Cutting anthanthrene into fragments: lower bounds in the Hubbard model

The molecule is C₂₂H₁₂, with the SMILES c1cc2ccc3cc4cccc5ccc6cc(c1)c2c3c6c54. Its 22 carbons, numbered in that order, have one π orbital each, and the 27 bonds are 1–2–…–18, 19–20–21–22, 1–18, 3–19, 6–20, 8–22, 12–22, 15–21 and 17–19. The Hamiltonian is H = −t Σ hᵢⱼ + U Σ nᵢ↑nᵢ↓, where hᵢⱼ = Σσ (c†ᵢσ cⱼσ + h.c.) hops along a bond. Here t = 1 and U = 12, so energies are in units of t.

We bound E₀, the lowest energy of this finite lattice model with 22 π electrons, using interacting pieces of at most six atoms.

Bounds are rounded outwards (lower ones down, upper ones up, after a tiny safety margin that can shift even round values). Gaps and percentages come from the printed numbers.

From above, the best determinant found, which breaks spin symmetry with |n↑ − n↓| up to 0.97, gives −4.452 and a matrix-product state of bond dimension 300 gives E₀ ≤ −5.722, with a hopping energy of −11.2. For a lower bound, put xᵢ = nᵢ − 1 and qᵢ = xᵢ²/2. Since Σxᵢ = 0, the on-site terms equal 12Σqᵢ. If H is cut into pieces, E₀ is at least the sum of their lowest eigenvalues, each taken over all electron numbers N and spins S (Anderson's bound).

Start with the hexagons. Each term is shared equally among those of the six pieces that contain it. Like pieces share a row.

piece | how many | N, S | energy ≥
−(h₁₂ + h₁,₁₈ + h₂₃ + h₁₇,₁₈) − (1/2)(h₃,₁₉ + h₁₇,₁₉) + 12(q₁ + q₂ + q₁₈) + 6(q₃ + q₁₇) + 4q₁₉ | 2 | 6, 0 | −1.3685
−(h₃₄ + h₄₅ + h₅₆) − (1/2)(h₃,₁₉ + h₆,₂₀ + h₁₉,₂₀) + 6(q₃ + q₆) + 12(q₄ + q₅) + 4(q₁₉ + q₂₀) | 2 | 6, 0 | −1.3356
−(h₆₇ + h₇₈) − (1/2)(h₆,₂₀ + h₈,₂₂ + h₂₀,₂₁ + h₂₁,₂₂) + 6(q₆ + q₈) + 12q₇ + 4(q₂₀ + q₂₁ + q₂₂) | 2 | 6, 0 | −1.2409

So E₀ ≥ −2×1.3685 − 2×1.3356 − 2×1.2409 = −7.8900. The pieces' ground states disagree: ⟨h₁₉,₂₀⟩ is 0.67 in {15, 16, 17, 19, 20, 21} but 0.82 in {3, 4, 5, 6, 19, 20} (the symmetry-averaged trial state has 0.40). Moving a little of a term to the piece where it contributes the higher energy raises the sum.

The next table tunes the shares, then adds a free-electron piece that spans the whole graph (its minimum is −Σ|one-electron levels|), and then lets overlapping pieces trade terms Sᵢ·Sⱼ, xᵢxⱼ and longer hops that cancel in the sum.

pieces | how many | atoms in each | equal | tuned | free piece | trades | gap/hopping energy | seconds
bonds | 27 | 2 | −19.51 | −19.28 | −18.72 | −18.72 | 116% | 2.4
stars (an atom and its neighbours) | 22 | 3–4 | −10.25 | −7.34 | −7.34 | −7.24 | 14% | 6.5
connected triples | 42 | 3 | −11.70 | −9.27 | −9.27 | −9.24 | 31% | 10
hexagons | 6 | 6 | −7.89 | −7.82 | −7.82 | −7.81 | 19% | 9.4
connected sets of four | 76 | 4 | −11.11 | −7.09 | −7.09 | −6.80 | 9.6% | 93
bonds with all their neighbours | 27 | 4–6 | −9.53 | −6.61 | −6.61 | −6.40 | 6.1% | 74

For the bonds with all their neighbours, the three steps remove 77%, 0% and 6% of the equal shares' gap. The stars end above the hexagons, although the latter have up to six atoms.

Here is a whole certificate on the bonds with all their neighbours, with the shares from the column “tuned” rounded. Two pieces are left with no terms. Copies are images under the twofold symmetry of H. A piece's slack is its mean in the symmetry-averaged trial state less its bound.

piece | copies | N, S | energy ≥ | slack
−0.15h₁₂ − 0.3h₂₃ − 0.1(h₃₄ + h₃,₁₉) + 0.05(q₁ + q₁₉) + 3.55q₂ + 2.7q₃ + 0.25q₄ | 2 | 5, 1/2 | −0.160 | 0.024
−0.6h₁₂ − 0.35h₁,₁₈ − 0.3h₂₃ + 6.9q₁ + 7.05q₂ − 0.1q₃ + 0.5q₁₈ | 2 | 4, 0 | −0.331 | 0.032
−0.25h₁₂ − 0.4h₁,₁₈ − 0.2h₁₇,₁₈ + 4.9q₁ + 0.3q₂ − 0.05q₁₇ + 4.85q₁₈ | 2 | 4, 0 | −0.221 | 0.023
−0.25(h₁,₁₈ + h₁₆,₁₇) − 0.45h₁₇,₁₈ − 0.2h₁₇,₁₉ + 0.15q₁ + 0.6q₁₆ + 4.75q₁₇ + 5.95q₁₈ + 0.05q₁₉ | 2 | 5, 1/2 | −0.278 | 0.036
−0.35(h₂₃ + h₃,₁₉) − 0.85h₃₄ − 0.5h₄₅ + q₂ + 7.85q₃ + 11.15q₄ + 0.55q₅ − 0.05q₁₉ | 2 | 5, 1/2 | −0.504 | 0.063
−0.05(h₂₃ + h₃₄ + h₁₇,₁₉ + h₁₉,₂₀) − 0.1h₃,₁₉ + 0.1q₂ + 1.15q₃ + 0.05(q₄ + q₁₇ + q₂₀) + 1.4q₁₉ | 2 | 6, 0 | −0.064 | 0.012
0.05(q₄ + q₅) | 2 | 2, 0 or 2, 1 | −0.001 | 0.003
−0.4(h₃,₁₉ + h₁₇,₁₉) − 0.3(h₆,₂₀ + h₂₀,₂₁) − 0.75h₁₉,₂₀ + 0.35q₃ + 0.2q₆ + 0.25q₁₇ + 8.75q₁₉ + 7.65q₂₀ + 0.3q₂₁ | 2 | 6, 0 | −0.522 | 0.100
−0.05(h₃,₁₉ + h₁₆,₁₇ + h₁₇,₁₈ + h₁₉,₂₀) − 0.1h₁₇,₁₉ + 0.05(q₃ + q₂₀) + 0.1(q₁₆ + q₁₈) + 1.15q₁₇ + 1.35q₁₉ | 2 | 6, 0 | −0.064 | 0.012
−0.5h₄₅ − 0.85h₅₆ − 0.45h₆₇ − 0.4h₆,₂₀ + 0.5q₄ + 11.1q₅ + 8.4q₆ + 1.15q₇ − 0.05q₂₀ | 2 | 5, 1/2 | −0.559 | 0.068
−0.15(h₅₆ + h₆,₂₀ + h₇₈) − 0.3h₆₇ + 0.3q₅ + 3.35q₆ + 3.7q₇ − 0.05q₈ + 0.15q₂₀ | 2 | 4, 1 or 6, 1 | −0.180 | 0.027
−0.25(h₆₇ + h₈,₂₂) − 0.55h₇₈ − 0.3h₈₉ − 0.05q₆ + 6.45q₇ + 5.9q₈ + 0.6q₉ + 0.3q₂₂ | 2 | 5, 1/2 | −0.326 | 0.046
−0.15(h₆,₂₀ + h₁₅,₂₁ + h₁₉,₂₀ + h₂₁,₂₂) − 0.4h₂₀,₂₁ + 0.1(q₆ + q₁₅) + 0.15(q₁₉ + q₂₂) + 3.85(q₂₀ + q₂₁) | 1 | 6, 0 | −0.246 | 0.051

So E₀ ≥ −2×0.160 − 2×0.331 − 2×0.221 − 2×0.278 − 2×0.504 − 2×0.064 − 2×0.001 − 2×0.522 − 2×0.064 − 2×0.559 − 2×0.180 − 2×0.326 − 0.246 = −6.666. The slacks of all copies add up to 0.943, which is this certificate's gap up to rounding, and 21% of that lies in the piece on {3, 6, 17, 19, 20, 21} and its image. The best entry in the table of all the cuts gives −6.40 ≤ E₀ ≤ −5.722.